The spectral gap from a supersymmetric partner

(a) On the line let W = 3x³/2 + x/4 − 1/4 and H₋ = −d²/dx² + W² − W′. Its gap Δ is the slowest relaxation rate of the diffusion dX = −2W(X)dt + √2·dB. Bound Δ.
(b) As in (a), with W = 2x³ + x/4 − 1/4.

Bounds are rounded outwards (lower ones down, upper ones up). Percentages come from the rounded numbers as printed.

(a) With Q = d/dx + W, H₋ = Q†Q annihilates the normalizable exp(−∫W). QQ† has the same spectrum without that zero, so Δ is the lowest level of H = QQ† = −d²/dx² + V, with V = W² + W′. Here V = 9x⁶/4 + 3x⁴/4 − 3x³/4 + 73x²/16 − x/8 + 5/16.

As H = H₋ + 2W′ and
  2W′ − 1/2 = 9x² ≥ 0
the Bakry–Émery bound is Δ ≥ 1/2 = 0.5.

For real w(x), integrating ‖ψ′ + wψ‖² by parts gives H = A†A + U, with A = d/dx + w and U = V + w′ − w². As A†A ≥ 0, Δ ≥ inf U, and a number lies under U if the difference can be written with no negative term.

With w = ax, U = 9x⁶/4 + 3x⁴/4 − 3x³/4 + (73/16 − a²)x² − x/8 + a + 5/16, and inf U is largest near a = 2.15. For w = 17x/8,
  w′ = 17/8 and w² = 289x²/64
  U = 9x⁶/4 + 3x⁴/4 − 3x³/4 + 3x²/64 − x/8 + 39/16
  U − 7/3 = (x − 1/2)²[(9/4)x²(x + 1/2)² + (15/8)(x + 3/10)² + 633/2560] + (75/512)(x + 1/30)² ≥ 0
so Δ ≥ 7/3 > 2.333.

With w = bx³ + ax, U = (9/4 − b²)x⁶ + (3/4 − 2ab)x⁴ − 3x³/4 + (−a² + 3b + 73/16)x² − x/8 + a + 5/16, and inf U is largest near a = 2.26 and b = 0.578. For w = x³/2 + 9x/4,
  w′ = 3x²/2 + 9/4 and w² = x⁶/4 + 9x⁴/4 + 81x²/16
  U = 2x⁶ − 3x⁴/2 − 3x³/4 + x² − x/8 + 41/16
  U − 127/50 = 2x⁶ − 3x⁴/2 − 3x³/4 + x² − x/8 + 9/400 = (25/144)(x − 9/25)² + x²(x − 3/4)²[2(x + 3/4)² + 21/244] + (81/122)x²(x − 101/216)² ≥ 0
so Δ ≥ 127/50 = 2.54.

With w = kx³ + bx + a, U = (9/4 − k²)x⁶ + (3/4 − 2bk)x⁴ − (2ak + 3/4)x³ + (−b² + 3k + 73/16)x² − (2ab + 1/8)x − a² + b + 5/16, and inf U is largest near a = −0.0847, b = 2.38 and k = 0.569. For w = x³/2 + 19x/8 − 5/64,
  w′ = 3x²/2 + 19/8 and w² = x⁶/4 + 19x⁴/8 − 5x³/64 + 361x²/64 − 95x/256 + 25/4096
  U = 2x⁶ − 13x⁴/8 − 43x³/64 + 27x²/64 + 63x/256 + 10983/4096
  U − 53/20 = (x + 1/4)²[2(x² − x/4 − 5/12)² + (7/24)(x − 11/16)² + 7/1024] + (5/18432)(x − 31/20)² ≥ 0
so Δ ≥ 53/20 = 2.65.

No orthogonality is needed for an upper bound on the partner. Take ψ = φ = e^(−3x²/2), so that ψ′/φ = −3x. Averaging over the normalized φ², x is Gaussian with mean 0 and variance 1/6, so ⟨x⟩ = 0, ⟨x²⟩ = 1/6, ⟨x³⟩ = 0, ⟨x⁴⟩ = 1/12 and ⟨x⁶⟩ = 5/72. Then
  kinetic = ⟨9x²⟩ = 3/2
  potential = ⟨9x⁶/4 + 3x⁴/4 − 3x³/4 + 73x²/16 − x/8 + 5/16⟩ = 5/32 + 1/16 + 73/96 + 5/16 = 31/24
and Δ ≤ 3/2 + 31/24 = 67/24 < 2.792.

So 2.650 ≤ Δ ≤ 2.792, a gap of 5.2% of Δ itself. Numerically (uncertified) Δ ≈ 2.7553. On the same scale the lower bounds 0.500, 2.333, 2.540 and 2.650 miss it by 82%, 15%, 7.8% and 3.8%, and the upper by 1.3%.

(b) Here V = 4x⁶ + x⁴ − x³ + 97x²/16 − x/8 + 5/16.

As H = H₋ + 2W′ and
  2W′ − 1/2 = 12x² ≥ 0
the Bakry–Émery bound is Δ ≥ 1/2 = 0.5.

With w = ax, U = 4x⁶ + x⁴ − x³ + (97/16 − a²)x² − x/8 + a + 5/16, and inf U is largest near a = 2.48. For w = 5x/2,
  w′ = 5/2 and w² = 25x²/4
  U = 4x⁶ + x⁴ − x³ − 3x²/16 − x/8 + 45/16
  U − 8/3 = 4x⁶ + x⁴ − x³ − 3x²/16 − x/8 + 7/48 = (x − 1/2)²[4x²(x + 1/2)² + 3(x + 1/3)² + 5/21] + (27/112)(x − 1/9)² ≥ 0
so Δ ≥ 8/3 > 2.666.

With w = bx³ + ax, U = (4 − b²)x⁶ + (1 − 2ab)x⁴ − x³ + (−a² + 3b + 97/16)x² − x/8 + a + 5/16, and inf U is largest near a = 2.61 and b = 0.752. For w = 3x³/4 + 21x/8,
  w′ = 9x²/4 + 21/8 and w² = 9x⁶/16 + 63x⁴/16 + 441x²/64
  U = 55x⁶/16 − 47x⁴/16 − x³ + 91x²/64 − x/8 + 47/16
  U − 23/8 = (1/16)(x − 1)² + (55/16)x²(x² − 1/2)² + (1/2)x²(x − 1)² ≥ 0
so Δ ≥ 23/8 = 2.875.

With w = kx³ + bx + a, U = (4 − k²)x⁶ + (1 − 2bk)x⁴ − (2ak + 1)x³ + (−b² + 3k + 97/16)x² − (2ab + 1/8)x − a² + b + 5/16, and inf U is largest near a = −0.0850, b = 2.74 and k = 0.750. For w = 7x³/10 + 11x/4 − 7/80,
  w′ = 21x²/10 + 11/4 and w² = 49x⁶/100 + 77x⁴/20 − 49x³/400 + 121x²/16 − 77x/160 + 49/6400
  U = 351x⁶/100 − 57x⁴/20 − 351x³/400 + 3x²/5 + 57x/160 + 19551/6400
  U − 6923/2304 = (x + 1/3)²[(x − 3/4)²[(351/100)(x + 5/12)² + 5427/120800] + (4761/60400)(x − 565/552)²] + x²/960 ≥ 0
so Δ ≥ 6923/2304 > 3.004.

Take ψ = φ = e^(−7x²/4), so that ψ′/φ = −7x/2. Averaging over the normalized φ², x is Gaussian with mean 0 and variance 1/7, so ⟨x⟩ = 0, ⟨x²⟩ = 1/7, ⟨x³⟩ = 0, ⟨x⁴⟩ = 3/49 and ⟨x⁶⟩ = 15/343. Then
  kinetic = ⟨49x²/4⟩ = 7/4
  potential = ⟨4x⁶ + x⁴ − x³ + 97x²/16 − x/8 + 5/16⟩ = 60/343 + 3/49 + 97/112 + 5/16 = 1941/1372
and Δ ≤ 7/4 + 1941/1372 = 2171/686 < 3.165.

So 3.004 ≤ Δ ≤ 3.165, a gap of 5.2% of Δ itself. Numerically (uncertified) Δ ≈ 3.1213. On the same scale the lower bounds 0.500, 2.666, 2.875 and 3.004 miss it by 84%, 15%, 7.9% and 3.8%, and the upper by 1.4%.